Kerr modes with pair hopping on an open chain of three sites

The a are boson annihilation operators, with no limit on the numbers n = a†a. Enclose the lowest eigenvalue E₀ of
  (a) H = −2a₁†a₁ + a₂†a₂ − 2a₃†a₃ + 5a₁†²a₁² + 5a₂†²a₂² + 5a₃†²a₃² − (2a₁² + 6a₂² + 2a₃² + 2a₂†²a₁² + 2a₃†²a₂² + h.c.)
  (b) H = −4a₁†a₁ − 4a₂†a₂ − 4a₃†a₃ + 4a₁†²a₁² + 3a₂†²a₂² + 4a₃†²a₃² − (8a₁² + 3a₂² + 8a₃² + a₂†²a₁² + a₃†²a₂² + h.c.)
  (c) H = 2a₁†a₁ − 8a₂†a₂ + 2a₃†a₃ + 3a₁†²a₁² + 3a₂†²a₂² + 3a₃†²a₃² − (6a₁² + 4a₂² + 6a₃² + a₂†²a₁² + a₃†²a₂² + h.c.)
  (d) H = −8a₁†a₁ − 8a₃†a₃ + 5a₁†²a₁² + 6a₂†²a₂² + 5a₃†²a₃² − (8a₁² + 12a₂² + 8a₃² + 2a₂†²a₁² + 2a₃†²a₂² + h.c.)

Bounds are rounded outwards (lower ones down, upper ones up). Percentages come from the rounded numbers as printed.

(a) With |A|² = A†A, put each term that changes the n's into a square:
  (1/3)|3a₁² − 2a₂²|² = 3a₁†²a₁² + (4/3)a₂†²a₂² − (2a₂†²a₁² + h.c.)
  (2/15)|3a₂² − 5a₃²|² = (6/5)a₂†²a₂² + (10/3)a₃†²a₃² − (2a₃†²a₂² + h.c.)
  (1/3)|−3 + 2a₁²|² = 3 + (4/3)a₁†²a₁² − (2a₁² + h.c.)
  (3/5)|−5 + 2a₂²|² = 15 + (12/5)a₂†²a₂² − (6a₂² + h.c.)
  (1/14)|−7 + 4a₃²|² = 7/2 + (8/7)a₃†²a₃² − (2a₃² + h.c.)
Since a†²a² = n(n − 1), what is left is −43/2 and a function of each whole number n:
  (2/3)n₁(n₁ − 1) − 2n₁ ≥ −8/3, at n₁ = 2
  (1/15)n₂(n₂ − 1) + n₂ ≥ 0, at n₂ = 0
  (11/21)n₃(n₃ − 1) − 2n₃ ≥ −62/21, at n₃ = 2
The squares are nonnegative, so adding all this gives E₀ ≥ −1139/42 ≥ −27.1191.

For an upper bound, take coherent states with α = (1.2, 1.6, 1.2), which replace each a and a† by its α. Then ⟨H⟩ = −2·1.44 + 2.56 − 2·1.44 + 5·2.0736 + 5·6.5536 + 5·2.0736 − 4·1.44 − 12·2.56 − 4·1.44 − 4·3.6864 − 4·3.6864 = −21.4272.

Hence −27.1191 ≤ E₀ ≤ −21.4272, a gap of 27% of the trial energy's depth below the vacuum (at 0). Numerically (uncertified) E₀ ≈ −22.6600, so the lower bound has 78% of the slack.

(b) Take
  |a₁² − a₂²|² = a₁†²a₁² + a₂†²a₂² − (a₂†²a₁² + h.c.)
  (1/20)|4a₂² − 5a₃²|² = (4/5)a₂†²a₂² + (5/4)a₃†²a₃² − (a₃†²a₂² + h.c.)
  (4/7)|−7 + 2a₁²|² = 28 + (16/7)a₁†²a₁² − (8a₁² + h.c.)
  (3/4)|−4 + a₂²|² = 12 + (3/4)a₂†²a₂² − (3a₂² + h.c.)
  (4/7)|−7 + 2a₃²|² = 28 + (16/7)a₃†²a₃² − (8a₃² + h.c.)
What is left is −68 and
  (5/7)n₁(n₁ − 1) − 4n₁ ≥ −54/7, at n₁ = 3
  (9/20)n₂(n₂ − 1) − 4n₂ ≥ −11, at n₂ = 5
  (13/28)n₃(n₃ − 1) − 4n₃ ≥ −75/7, at n₃ = 5
So E₀ ≥ −682/7 ≥ −97.4286.

For an upper bound, take coherent states with α = (1.8, 2, 1.8). Then ⟨H⟩ = −4·3.24 − 4·4 − 4·3.24 + 4·10.4976 + 3·16 + 4·10.4976 − 16·3.24 − 6·4 − 16·3.24 − 2·12.96 − 2·12.96 = −89.4592.

Hence −97.4286 ≤ E₀ ≤ −89.4592, a gap of 8.9% of the trial energy's depth below the vacuum (at 0).

(c) Take
  (1/12)|4a₁² − 3a₂²|² = (4/3)a₁†²a₁² + (3/4)a₂†²a₂² − (a₂†²a₁² + h.c.)
  (1/12)|3a₂² − 4a₃²|² = (3/4)a₂†²a₂² + (4/3)a₃†²a₃² − (a₃†²a₂² + h.c.)
  (2/11)|−11 + 3a₁²|² = 22 + (18/11)a₁†²a₁² − (6a₁² + h.c.)
  (4/5)|−5 + a₂²|² = 20 + (4/5)a₂†²a₂² − (4a₂² + h.c.)
  (2/11)|−11 + 3a₃²|² = 22 + (18/11)a₃†²a₃² − (6a₃² + h.c.)
What is left is −64 and
  (1/33)n₁(n₁ − 1) + 2n₁ ≥ 0, at n₁ = 0
  (7/10)n₂(n₂ − 1) − 8n₂ ≥ −27, at n₂ = 6
  (1/33)n₃(n₃ − 1) + 2n₃ ≥ 0, at n₃ = 0
So E₀ ≥ −91.

For an upper bound, take coherent states with α = (1.8, 2.2, 1.8). Then ⟨H⟩ = 2·3.24 − 8·4.84 + 2·3.24 + 3·10.4976 + 3·23.4256 + 3·10.4976 − 12·3.24 − 8·4.84 − 12·3.24 − 2·15.6816 − 2·15.6816 = −71.704.

Hence −91 ≤ E₀ ≤ −71.704, a gap of 27% of the trial energy's depth below the vacuum (at 0).

(d) Take
  (1/10)|5a₁² − 4a₂²|² = (5/2)a₁†²a₁² + (8/5)a₂†²a₂² − (2a₂†²a₁² + h.c.)
  2|a₂² − a₃²|² = 2a₂†²a₂² + 2a₃†²a₃² − (2a₃†²a₂² + h.c.)
  (8/5)|−5 + a₁²|² = 40 + (8/5)a₁†²a₁² − (8a₁² + h.c.)
  (12/5)|−5 + a₂²|² = 60 + (12/5)a₂†²a₂² − (12a₂² + h.c.)
  2|−4 + a₃²|² = 32 + 2a₃†²a₃² − (8a₃² + h.c.)
What is left is −132 and
  (9/10)n₁(n₁ − 1) − 8n₁ ≥ −22, at n₁ = 5
  nothing on site 2
  n₃(n₃ − 1) − 8n₃ ≥ −20, at n₃ = 4
So E₀ ≥ −174.

For an upper bound, take coherent states with α = (2, 2.2, 2). Then ⟨H⟩ = −8·4 − 8·4 + 5·16 + 6·23.4256 + 5·16 − 16·4 − 24·4.84 − 16·4 − 4·19.36 − 4·19.36 = −162.4864.

Hence −174 ≤ E₀ ≤ −162.4864, a gap of 7.1% of the trial energy's depth below the vacuum (at 0).